Bose–Hubbard model on the stacked kagome lattice at filling 2

Each site of the infinite stacked kagome lattice (kagome layers directly above one another) holds any number of bosons, n = b†b. A site has 4 in-plane bonds and 2 interlayer bonds.
H = −Σ_in-plane K_ij − 0.1 Σ_interlayer K_ij + Σ u_i, with K_ij = b_i†b_j + h.c. and u = 50n(n − 1).
Bound e, the lowest energy per site at mean density ⟨n⟩ = 2.

Bounds and percentage ranges are rounded outwards (lower ends down, upper ends up). Gaps and other percentages come from the printed numbers.

Anderson's bound writes H as a sum of overlapping cluster Hamiltonians h, each at least its lowest level. A chemical potential handles the density: replacing u by v = u − 110n shifts e by −220. Each h conserves N = Σ n, so small N can be diagonalized (levels at or near the minimum are rounded down, to certified floors). For the tail of large N, h is bounded by a sum of one-site floors, since ±K_ij ≤ n_i + n_j.
An in-plane bond has h = −K₁₂ + (5/21)(v₁ + v₂). On |2, 2⟩, |3, 1⟩, |4, 0⟩ (symmetrized) it is [−400/7, −2√3, 0; −2√3, −100/3, −2; 0, −2, 800/21]. For N = 0…4 the lowest levels are 0, −27.19, −52.548, −56.822, −57.6375. For whole n the floor is (250/21)n² − (821/21)n ≥ 20n − 494/7 on each end, so h ≥ 20N − 988/7, which is at least −41.1429 from N = 5 on.
An interlayer bond has 0.1 times the h of an in-plane bond.
So e ≥ 220 + 2 × (−57.6375) − 5.7638 ≥ 98.961.

Trial states bound e from above. The best Gutzwiller product of one-site states that was found has n = 2. On-site energy 100 and hopping 0 give e ≤ 100.000. Products of clusters of 2 sites, holding 1/4 of the in-plane bonds, give 99.941. Those of 3 sites, holding 1/2 of the in-plane bonds, give 99.875. A pair gas starts from n = 2 everywhere, with energy 100. Exciting a bond to (|3, 1⟩ + |1, 3⟩)/√2 costs Δ = 100, with matrix element τ = 2√3 and 0.2√3 on in-plane and interlayer bonds. Let ψ be the square root of a distribution that excites disjoint bonds with weight y² each, y = 0.034 and 0.0034. As ψ ≥ 0 and no off-diagonal element of H is positive, other hops can be dropped, and a bond that is excited with probability w adds at most w(Δ − 2τ/y). The monomer–dimer recursion gives w ≥ 0.001146 and 0.00001145. With 2 and 1 bonds per site that adds at most −0.239, so e ≤ 99.761.

In the table, a cluster's bonds first have equal weights within a class, each with its share of its ends. Then each u, n and bond gets its own weight. The chemical potential is optimized for every entry. Sectors up to the listed N (lower for a row's smaller clusters) are certified one by one, on symmetric states, which hold the lowest level by Perron–Frobenius. A star is all the bonds at one site. A star's rim is the bonds among its tips. An asterisk means that the tail's floor is reached, so a higher N could do better. Gaps from the reweighted bounds to 99.761 are relative to T = 0.469, the size of the retained hopping energy in the pair gas.
clusters | sites | N ≤ | states in the largest sector | e ≥ (equal) | e ≥ (reweighted) | gap | seconds
bonds | 2, 2 | 24 | 13 | 98.961 | 98.961 | 171% | 0.2
triangles + interlayer bonds | 3, 2 | 9 | 12 | 99.395 | 99.397 | 78% | 0.09
4-rings | 4 | 12 | 119 | 99.053 | 99.053 | 151% | 0.09
stars | 7 | 31 | 84423 | 99.603 | 99.716 | 9.6% | 600
stars with their rims | 7 | 24 | 51324 | 99.585 | 99.715* | 9.8% | 64

Once averaged over the lattice's symmetries, a state has the same ⟨n⟩, ⟨u⟩ and ⟨K⟩ throughout each class, and reweighting exploits that. The optimum of the equally weighted stars has these uncertified averages:
part | averages | its best share of the class's u or K
α: 1 site of degree 6 | ⟨n⟩ = 2.00, ⟨u⟩ = 100.65 | 0.90
β: 4 sites of degree 1 | ⟨n⟩ = 2.00, ⟨u⟩ = 100.18 | 0.10
γ: 2 sites of degree 1 | ⟨n⟩ = 2.00, ⟨u⟩ = 100.00 | <0.01
4 in-plane bonds α–β | ⟨K⟩ = 0.40 | 1.00
2 interlayer bonds α–γ | ⟨K⟩ = 0.05 | 1.00
After reweighting, ⟨u⟩ = 99.96 to 100.33 on sites, ⟨K⟩ = 0.31 on in-plane bonds and ⟨K⟩ = 0.04 on interlayer bonds. Leaving the weights of n or of u unoptimized gives 99.627 or 99.603. With all weights free, also making equivalent sites agree on every P(n) up to n = 5 adds nothing visible. Thus 99.716 ≤ e ≤ 99.761, and the Gutzwiller bound is too high by 50% to 61% of T.

With the hopping scaled by s, using reweighted triangles + interlayer bonds (the Gutzwiller bound stays at 100):
s | e ≥
1/4 | 99.964
1/2 | 99.855
3/4 | 99.668
5/4 | 99.041
3/2 | 98.597
2 | 97.442
As e is concave in s, the true hopping energy at s = 1 is at least (97.442 − 99.761)/1 = −2.319 and at most (99.761 − 99.964)/0.75 < −0.270.